A band-filling lower bound for the Hubbard model on the hyperkagome lattice at n = 1

Spin-½ electrons move on an infinite three-dimensional lattice with sites A, B, C, D, E and F in each cell. Each cell's bonds, with the far end's cell offset in brackets, are A–B, A–C, A–D, B–C, B–E, C–F, D–B(1,0,0), D–E(1,0,0), E–C(0,1,0), E–F(0,1,0), F–A(0,0,1), F–D(0,0,1). Each site has four bonds.

  H = −Σ_bonds t T_ij + Σ_sites U d_i,

with T_ij = Σ_σ (c†_iσ c_jσ + h.c.), n_i = n_i↑ + n_i↓ and d_i = n_i↑ n_i↓. Here t = 1 and U = 16. There is n = 1 electron per site, and e is the ground-state energy per site. How well does Pauli's principle for the Hubbard operators bound e?

Bounds are rounded outwards (lower ones down, upper ones up). Gaps and percentages come from the printed numbers.

All sites are equivalent, so a ground state averaged over lattice symmetries and spin rotations has ⟨n_iσ⟩ = 1/2. Split c_σ into ξ_σ = c_σ(1 − n_−σ) and η_σ = c_σ n_−σ. Their mean anticommutators are 1/2 and 1/2, with no cross term. On a site Σ_σ η†η = 2d and ξ†η = 0, so for any μ and λ, H − μN is a quadratic form in (ξ, η). Each level ε of the hopping matrix gives it the block [[ε − μ, ε − λ], [ε − λ, ε − μ + 8]]. Since 0 ≤ A†A ≤ {A, A†} for any sum A of these operators, the matching block of occupations lies between 0 and diag(1/2, 1/2). Its least energy f is the sum of the negative eigenvalues of that diagonal matrix times the form's block. They solve E² − τE + D = 0, with τ the product's trace and D its determinant. With both spins,
  e ≥ μ + 2 avg f(ε),
where avg is the mean over the levels.

At wave vector k the levels solve ε⁶ − 12ε⁴ + (8 + 2 cos k₁ + 2 cos k₂ + 2 cos k₃ + 2 cos(k₁ + k₂ + k₃))ε³ + (30 − 6 cos k₁ − 6 cos k₂ − 6 cos k₃ − 2 cos(k₁ + k₂) − 2 cos(k₁ + k₃) − 2 cos(k₂ + k₃) − 6 cos(k₁ + k₂ + k₃))ε² − (24 − 8 cos(k₁ + k₂) − 8 cos(k₁ + k₃) − 8 cos(k₂ + k₃))ε − 8 + 8 cos k₁ + 8 cos k₂ + 8 cos k₃ − 8 cos(k₁ + k₂) − 8 cos(k₁ + k₃) − 8 cos(k₂ + k₃) + 8 cos(k₁ + k₂ + k₃) = 0. Let w sum the products of t over the walks of j steps from A to each site. By j:
    1: 1 on F(0,0,−1), B, C, D. Σw² = 4.
    2: 4 on A; 1 on D(−1,0,0), E(0,−1,−1), E(0,−1,0), C(0,0,−1), F(0,0,−1), B, C, D, E, F, B(1,0,0), E(1,0,0). Σw² = 28.
    3: 7 on 4 sites; 4 on A; 2 on 8 sites; 1 on 16 sites. Σw² = 260.
    4: 28 on A; 15 on 4 sites; 11 on 8 sites; 3 on 16 sites; 1 on 32 sites. Σw² = 2828.
    5: 65 on 4 sites; 60 on A; 32 on 8 sites; 16 on 16 sites; 4 on 32 sites; 2 on 10 sites; 1 on 44 sites. Σw² = 33384.
    6: 260 on A; 189 on 4 sites; 129 on 8 sites; 56 on 16 sites; 24 on 4 sites; 23 on 12 sites; 22 on 16 sites; 11 on 8 sites; 10 on A(−1,0,−1), A(1,0,1); 6 on 24 sites; 5 on 20 sites; 2 on 6 sites; 1 on 64 sites. Σw² = 412804.
The moment M_j = avg ε^j is (−1)^j w at the start, and M_2j = Σw². These and longer walks give M_1 = 0, M_2 = 4, M_3 = −4, M_4 = 28, M_5 = −60, M_6 = 260, M_7 = −756 and M_8 = 2828.

A site's |t| add up to 4, so x = ε/4 lies in [−1, 1], and any polynomial p(x) ≤ f there gives a bound. It suffices that p ≤ 0, p ≤ τ and p² − τp + D ≥ 0, which exact root isolation confirms. The mean of x^j is M_j/4^j, shown rounded where it is long.
  μ = 3.3, λ = 0: τ = ε + 0.7, D = 0.35ε − 3.8775, p = −0.895x² + 2x − 1.663, and 3.3 + 2(−1.663 − 0.895 × 0.25) gives e ≥ −0.4735.
  μ = 3.1, λ = 0.1: τ = ε + 0.9, D = 0.5ε − 3.8, p = 0.138x⁴ − 0.019x³ − 0.969x² + 2.05x − 1.554, and 3.1 + 2(−1.554 − 0.969 × 0.25 − 0.019 × (−0.0625) + 0.138 × 0.10938) gives e ≥ −0.4600.
For the last, with each entry rounded from its exact value:
ε | τ | D | roots | f | p
−4 | −3.100 | −5.800 | −4.414, 1.314 | −4.414 | −4.416
−3 | −2.100 | −5.300 | −3.580, 1.480 | −3.580 | −3.585
−2 | −1.100 | −4.800 | −2.809, 1.709 | −2.809 | −2.810
−1 | −0.100 | −4.300 | −2.124, 2.024 | −2.124 | −2.126
0 | 0.900 | −3.800 | −1.551, 2.451 | −1.551 | −1.554
1 | 1.900 | −3.300 | −1.100, 3.000 | −1.100 | −1.102
2 | 2.900 | −2.800 | −0.764, 3.664 | −0.764 | −0.765
3 | 3.900 | −2.300 | −0.520, 4.420 | −0.520 | −0.526
4 | 4.900 | −1.800 | −0.343, 5.243 | −0.343 | −0.354

Upper bounds come from trial states. Uncorrelated sites, filled at random so as to minimize just the on-site terms, have energy 0. A Hartree–Fock state (local spins up to 0.49, hardly any net spin) gives e ≤ −0.1860. Separate rods holding 19/24 of the bonds, in matrix-product states of bond dimension 120, give e ≤ −0.1965. A gap is the distance from a lower bound to −0.1965, relative to the energy 0.1965 gained over the uncorrelated sites.

Higher degrees use longer walks:
highest degree allowed | μ | λ | lower bound | gap | seconds
2 | 3.3 | 0 | −0.4735 | 141% | 0.3
4 | 3.1 | 0.1 | −0.4600 | 134% | 0.3
6 | 2.9 | 0.1 | −0.4585 | 133% | 0.5
8 | 2.86 | 0.1 | −0.4559 | 132% | 0.5
12 | 2.85 | 0.1 | −0.4559 | 132% | 0.6
16 | 4.13 | 0.1 | −0.4559 | 132% | 1
24 | 4.13 | 0.1 | −0.4559 | 132% | 2

Bounding the two parts of H separately gives −1.7575 for the free band (at degree 24) and 0 for the on-site term, a gap of 794%. The table's last row closes 83% of that. With λ = μ, so that no multiple of ξ†η = 0 is added to H − μ Σ c†c, degree 24 gives −0.7972 in place of −0.4559.

Anderson's bound instead spreads one cell of H − μN over equivalent terms of an operator h on the sites A000 D000 B100 E100 C110 F110, numbered from 1, and takes its lowest level over all particle numbers. Sites are named by position, so B100 is site B of cell (1,0,0). The best weights, at μ = 8.23, round to
  h = −0.34 T_12 − 1.06 T_23 − 2.79 T_24 − 2.48 T_34 − 4.65(T_45 + T_46)/2 − 0.68 T_56 − 0.05 d_1 + 13.69 d_2 + 6.24 d_3 + 65.11 d_4 + 11.01(d_5 + d_6)/2 + 0.02 n_1 − 7.15 n_2 − 3.53 n_3 − 32.67 n_4 − 6.05(n_5 + n_6)/2.
With 0, 1, 2, … electrons the lowest levels are about 0.00, −33.55, −41.98, −46.12, −49.47, −51.255, −51.266, −51.271, −49.54, −46.50, −43.19, −36.02, −2.76. The proved minimum gives e ≥ [−51.2714 + 8.23 × 6]/6 ≥ −0.3153. A separate certificate, not shown, has less rounded coefficients, and its own minimum over all particle numbers gives −0.3138.
Below, U varies, and new upper bounds are from mean-field states.
U | separate parts | degree 24 | cluster | upper bound
4 | −1.7575 | −1.0907 | −1.1750 | −0.7527
8 | −1.7575 | −0.7631 | −0.6676 | −0.3673
16 | −1.7575 | −0.4559 | −0.3138 | −0.1965
32 | −1.7575 | −0.2436 | −0.1489 | −0.0933
64 | −1.7575 | −0.1242 | −0.0725 | −0.0467
The cluster beats the degree-24 bound at U = 8, 16, 32 and 64.

Result: −0.3138 ≤ e ≤ −0.1965, a gap of 60%. The lower bound comes from the separate certificate for the cluster. The best mean-field energy found, −0.1860, is too high by 0.0105 to 0.1278.